One qubit and two modes with transverse and anisotropic coupling

With Pauli matrices X, Y, Z and untruncated oscillators a and b, in units of a's quantum,
H = a†a + 2b†b + 0.6X(a + a†) + [(0.6X + 0.3iY)b† + h.c.].
Bound the ground energy E from below, by sums of squares and by constraints on the ground state's moments.

Bounds are rounded outwards (lower ones down, upper ones up). Gaps and percentages come from the printed numbers, unless stated otherwise.

H is real and commutes with Z(−1)^(a†a + b†b). A Ritz state with up to 8 quanta gives E ≤ −0.63997018, which is S ≈ 0.640 below the uncoupled level at 0. Dropping the squares A†A with A = 0.6X + a and 2A†A with A = 0.3X + 0.15iY + b leaves −0.585 + 0.18Z, so E ≥ −0.7650, a gap of 0.20 S.

Any other squares A†A may be dropped too, if what remains acts on the qubit alone. Letting A combine a, a†, b, b† and qubit operators of the same symmetry gives −0.6791, closing 69% of that gap. Further terms in A, the best pair first:
Za and Za†: −0.6523, 90% closed (in their place, the pair with Zb would reach about −0.6587).
Zb and Zb†: −0.6446, 96% closed.

Rounded, such a certificate is H = R + Σ Qᵢⱼvᵢ†vⱼ, with Q positive semidefinite and given by its lower triangle:
v = (X, iY, a, a†, b, b†, Za, Za†, Zb, Zb†),
Q = [0.301; −0.021, 0.301; 0.275, −0.018, 0.487; 0.025, −0.018, 0, 0.013; 0.271, 0.112, −0.009, −0.013, 0.99; 0.029, −0.038, 0.013, 0.009, 0, 0.01; −0.018, 0.275, 0.012, 0, 0.009, −0.031, 0.487; −0.018, 0.025, 0, −0.012, 0.031, −0.009, 0, 0.013; 0.112, 0.271, 0.009, 0.031, 0.009, 0, −0.009, −0.013, 0.99; −0.038, 0.029, −0.031, −0.009, 0, −0.009, 0.013, 0.009, 0, 0.01].
Expanding reproduces H's terms with oscillators, for example:
Xa: 0.275 + 0.025 + 0.275 + 0.025 = 0.6
Xb: 0.271 + 0.029 + 0.271 + 0.029 = 0.6
iYb: −0.112 − 0.038 − 0.112 − 0.038 = −0.3
a†a: 0.487 + 0.013 + 0.487 + 0.013 = 1
b†b: 0.99 + 0.01 + 0.99 + 0.01 = 2
iYa: 0.018 − 0.018 + 0.018 − 0.018 = 0
ab: 0.013 − 0.013 + 0.013 − 0.013 = 0
b†a: −0.009 + 0.009 − 0.009 + 0.009 = 0
Za†a: 2·0.012 − 2·0.012 = 0
Zab: −0.031 + 0.031 + 0.031 − 0.031 = 0
What remains is R = −0.648, so E ≥ −0.648. This short version closes 94% of the first gap.

Allowing every A that is linear in the oscillators is the same as minimizing ⟨H⟩ over moments of degree 2 with all ⟨A†A⟩ ≥ 0, and gives −0.6446. An eigenstate also has ⟨[H, O]⟩ = 0, which that optimum violates. Of the most violated cases, these four gain most, with shares from unrounded bounds:
[H, Xa] = −0.6 − Xa − 0.6(Zab − Zb†a) has the mean 0.020. Imposed alone, it closes 7.3% of what is left.
[H, iYa] = −0.6Z − iYa − 1.2(Za² + Za†a + Zab + Zb†a) has the mean 0.023. Imposed alone, it closes 1.5% of what is left.
[H, Xb] = −0.6 + 0.3Z − 2Xb − 0.6(Zb² − Zb†b) has the mean 0.014. Imposed alone, it closes 1.5% of what is left.
[H, iYb] = 0.3 − 0.6Z − 2iYb − 1.2(Zab + Za†b + Zb² + Zb†b) has the mean 0.010. Imposed alone, it closes under 1% of what is left.
A ground state has ⟨O†[H, O]⟩ ≥ 0 as well, since O cannot lower its energy. The cases that limit the fourth moments are
O = a²: ⟨1.2Xa†²a + 2a†²a²⟩ ≤ 0.
O = ab: ⟨0.6(Xa†b†a + Xa†b†b) + 0.3iYa†b†a + 3a†b†ab⟩ ≤ 0.
O = b²: ⟨1.2Xb†²b + 0.6iYb†²b + 4b†²b²⟩ ≤ 0.

In the table O runs over the products whose commutator fits the degree, and ⟨Oᵢ†[H, Oⱼ]⟩ is a positive matrix.
constraints | moments | lower bound | gap/S | time
degree 2: squares | 17 | −0.6446 | 0.0072 | 10 ms
and [H, O] | 17 | −0.6438 | 0.0060 | 10 ms
and O†[H, O] | 17 | −0.6438 | 0.0060 | 20 ms
degree 4: squares alone | 75 | −0.6446 | 0.0072 | 40 ms
and O†[H, O] for O = a², ab, b² | 75 | −0.640041 | 1.1e-4 | 30 ms
and [H, O] | 75 | −0.640020 | 7.8e-5 | 50 ms
and O†[H, O] | 75 | −0.63997021 | 4.7e-8 | 90 ms
Squares of degree 4 alone gain nothing, as their quartic terms cannot cancel. The solver's residuals are bounded with the ground state's ‖aᵏψ‖ ≤ 0.6ᵏ and ‖bᵏψ‖ ≤ 0.45ᵏ, which follow from taking those powers for O. Maximizing ⟨H⟩ under the last row's constraints gives E ≤ −0.6377 with no trial state.

With ⟨H⟩ held below the Ritz bound, the sixth row encloses these moments of the equal mixture of ground states:
moment | first row's optimum (uncertified) | proved
⟨Xa⟩ | −0.521 | [−0.5079, −0.5077]
⟨Xb⟩ | −0.341 | [−0.3354, −0.3353]
⟨iYb⟩ | 0.214 | [0.2103, 0.2105]
⟨a²⟩ | 0.313 | [0.3046, 0.3048]
⟨a†a⟩ | 0.276 | [0.2626, 0.2628]
⟨b†b⟩ | 0.121 | [0.1176, 0.1177]